Two unequal rooms joined by two doors

The hard box 0 < x < 11, 0 < y < 6 has a thin hard wall at x = 7, open for 0 < y < 3 and 4 < y < 5. Bound the lowest levels of the continuum −∇².

Bounds, including those on the lowest level's shift, are rounded outwards (lower ones down, upper ones up). Gaps, percentages and the shift come from the printed numbers.

Without the wall, the first levels are 157π²/4356 = 0.3557 and 265π²/4356 = 0.6004. With the doors shut, the first is 85π²/1764 = 0.475576. At energy E, the mode sin qy with q = mπ/6 has κ = √(q² − E), and with unit value at the wall and zero at both ends, its slope drops there by D = κ(coth 7κ + coth 4κ).

Weinstein's method lowers the levels by relaxing ψ = 0 on the wall to the single condition ∫gψ dy = 0. Take g = 12 on (3, 3.25), 5 on (3.25, 3.75), 7 on (3.75, 4), 5 on (5, 5.25) and 1 on (5.25, 6), so that G = ∫g sin qy dy = [12 cos(3q) − 7 cos(13q/4) + 2 cos(15q/4) − 7 cos(4q) + 5 cos(5q) − 4 cos(21q/4) − cos(6q)]/q. At E = 0.45:

m | κ | D | G | G²/D ≤
1 | 0.41934i | −2.049 | 7.6656 | −28.67
2 | 0.8041 | 1.611 | −4.279 | 11.37
3 | 1.4204 | 2.841 | −3.374 | 4.01
4 | 1.984 | 3.968 | 2.835 | 2.03
5 | 2.5306 | 5.061 | 3.710 | 2.72
6 | 3.069 | 6.138 | −5.032 | 4.13
7 | 3.6033 | 7.207 | 0.095 | 0.01
8 | 4.1347 | 8.269 | 2.5067 | 0.76
9 | 4.6644 | 9.329 | −0.523 | 0.03
10 | 5.193 | 10.39 | −0.181 | 0.01

The later terms add at most 2.77, for a total of at most −0.83. A negative total means that the constraint removes the one level below E, so λ₁ ≥ 0.45. From above, let ψ solve −∇²ψ = Eψ in each room. Across the doors it is piecewise linear, with 0 at the ends and 3 at 1.5, 3 at 2.5 and 1 at 4.5. Its transform is F = [2 sin(3q/2) + 6 sin(5q/2) − 6 sin(3q) − 2 sin(4q) + 4 sin(9q/2) − 2 sin(5q)]/q². At E = 0.455:

m | κ | D | F | F²D ≤
1 | 0.42526i | −2.613 | 4.764 | −59.30
2 | 0.8010 | 1.605 | 4.071 | 26.60
3 | 1.4186 | 2.837 | 1.621 | 7.46
4 | 1.983 | 3.966 | −1.185 | 5.57
5 | 2.5296 | 5.059 | −1.161 | 6.82
6 | 3.0683 | 6.137 | 0.811 | 4.04
7 | 3.6026 | 7.205 | 0.192 | 0.27
8 | 4.134 | 8.268 | −0.296 | 0.73
9 | 4.664 | 9.328 | −0.180 | 0.31
10 | 5.192 | 10.38 | −0.090 | 0.09

The later terms add at most 7.02, for a total of at most −0.39. This has the sign of ∫|∇ψ|² − Eψ², so λ₁ ≤ 0.455. With several functions of each kind the sums become matrices, whose negative eigenvalues count the levels. The first row below starts afresh, with a constant g on each piece of wall and a single hat function in each door, and later rows subdivide these, most finely near the wall's tips.

functions g, ψ | λ₁ | λ₂ | λ₃ | λ₄ | λ₁'s gap/shift | time
2, 2 | 0.448 to 0.460 | 0.742 to 0.793 | 1.023 to 1.034 | 1.245 to 1.267 | 51% | 0.1 s
7, 6 | 0.4507 to 0.4535 | 0.751 to 0.763 | 1.025 to 1.028 | 1.258 to 1.265 | 12% | 0.2 s
14, 14 | 0.45156 to 0.45225 | 0.7547 to 0.7575 | 1.025 to 1.027 | 1.259 to 1.262 | 2.9% | 0.3 s
31, 32 | 0.451842 to 0.451897 | 0.7558 to 0.7561 | 1.025 to 1.026 | 1.260 to 1.261 | 0.23% | 0.6 s

The shift of λ₁ from the shut room is 0.02367 to 0.02374, and the table divides by the first. That is 20% of what removing the wall would give, with 67% of it open.